A strict-correlation bound on the ground state of three electrons hopping on 8 sites of a triangular lattice

A finite lattice model has three spin-½ electrons, at most two per site. Along two unit vectors at 60°, the sites are A (1,0), B (0,1), C (1,1), D (2,1), E (0,2), F (1,2), G (2,2), H (0,3):

   A
  B C D
   E F G
    H

The Coulomb pair energy 36/r is rounded to w = 36, 21, 18, 14 at squared distances r² = 1, 3, 4, 7. A pair on one site has w = 50. An attraction −w to each of A and E (−50 on the site itself) gives the rounded site energies v = A −71, B −72, C −72, D −42, E −71, F −54, G −32, H −50. With n_i counting the particles on site i, the Hamiltonian is Ĥ = T + Σ v_i n_i + W, where W is the total repulsion and T hops with amplitude −t = −3 along the bonds AB, AC, BC, BE, CD, CE, CF, DF, DG, EF, EH, FG, FH. E₀ is its lowest eigenvalue.

Bounds are rounded outwards (lower ones down, upper ones up). Gaps come from the printed numbers.

The pair energies are
   A  B  C  D  E  F  G  H
A 50 36 36 21 21 18 14 14
B    50 36 18 36 21 14 18
C       50 36 36 36 21 21
D          50 21 36 36 18
E             50 36 18 36
F                50 36 36
G                   50 21
H                      50

Upper bounds. Without hopping, the best configuration (list of occupied sites) is ABH, with repulsion 36 + 14 + 18 = 68 and site energy −193, so E₀ ≤ −125. A trial vector from diagonalizing 224 states of least |S_z| gives E₀ ≤ −138.85, with ⟨n⟩ = A 0.97, B 0.38, C 0.31, D 0.05, E 0.67, F 0.26, G 0.02, H 0.34. Gaps are relative to the 13.85 that hopping gains.

Lower bounds. For any potential u, Ĥ = (T + Σ (v_i + u_i) n_i) + (W − Σ u_i n_i). The first part describes free fermions, and is at least the sum of its lowest filled levels, which are rounded down here. The second is classical, and is at least its minimum over the 112 configurations.
1. Take u = 0. The filled levels sum to −2·79.91 − 71.58 = −231.40. The classical minimum is 49, at AGH. So E₀ ≥ −182.40 (gap 314%).
2. Take u = −v, which leaves bare hopping. The filled levels sum to −2·10.83 − 4.86 = −26.52. The classical minimum is 68 − 193 = −125, at ABH. So E₀ ≥ −151.52 (gap 91%).
3. Take the mean field of the trial occupations, Σ_{j≠i} w_ij ⟨n_j⟩ + 25⟨n_i⟩, rounded and shifted: u = (18, 36, 43, 14, 29, 26, 0, 14). The filled levels sum to −2·54.13 − 45.88 = −154.14. The classical minimum is 75 − 93 = −18, at BCH. So E₀ ≥ −172.14 (gap 240%).
4. Maximize over u, which is Kohn–Sham theory with the strictly correlated functional, and round: u = (32, 36, 40, 10, 36, 22, 0, 14). The filled levels sum to −2·44.98 − 40.47 = −130.43. The classical minimum is 75 − 90 = −15, at ABF (tied with ACE, ACH, ADE, AEF, AEG and BCH). So E₀ ≥ −145.43 (gap 48%).

Before u is rounded, mixtures of the free ground states and of the classical minima share one density, A 0.79, B 0.45, C 0.39, D 0.14, E 0.44, F 0.39, G 0.08, H 0.31 (uncertified; rounding makes them total 2.99). The determinant of the filled levels is itself a trial state, with energy at most −132.6. The gap of 6.58 has two sources: the trial vector lies 2.96 above step 4's sum of levels and 3.62 above its classical minimum. Eight of the vector's likeliest configurations are
configuration | repulsion W | Σu | W − Σu above its minimum | probability
ACE | 36 + 21 + 36 = 93 | 108 | 0 | 0.122
AEF | 21 + 18 + 36 = 75 | 90 | 0 | 0.110
ABH | 36 + 14 + 18 = 68 | 82 | 1 | 0.108
ABE | 36 + 21 + 36 = 93 | 104 | 4 | 0.089
AEE | 21 + 21 + 50 = 92 | 104 | 3 | 0.086
ACH | 36 + 14 + 21 = 71 | 86 | 0 | 0.084
ABF | 36 + 18 + 21 = 75 | 90 | 0 | 0.076
AEH | 21 + 14 + 36 = 71 | 82 | 4 | 0.070

Changing the hopping, with u optimized anew and each gap relative to that hopping's gain:
t | E₀ ≥, with u = 0 | E₀ ≥, best u | E₀ ≤ | gap
1 | −170.7 | −130.05 | −127.10 | 140%
2 | −176.4 | −137.42 | −132.52 | 65%
3 | −182.4 | −145.43 | −138.85 | 48%
8 | −217.3 | −186.72 | −175.79 | 22%
20 | −315.5 | −288.06 | −275.88 | 8.1%
80 | −839.7 | −812.86 | −800.91 | 1.8%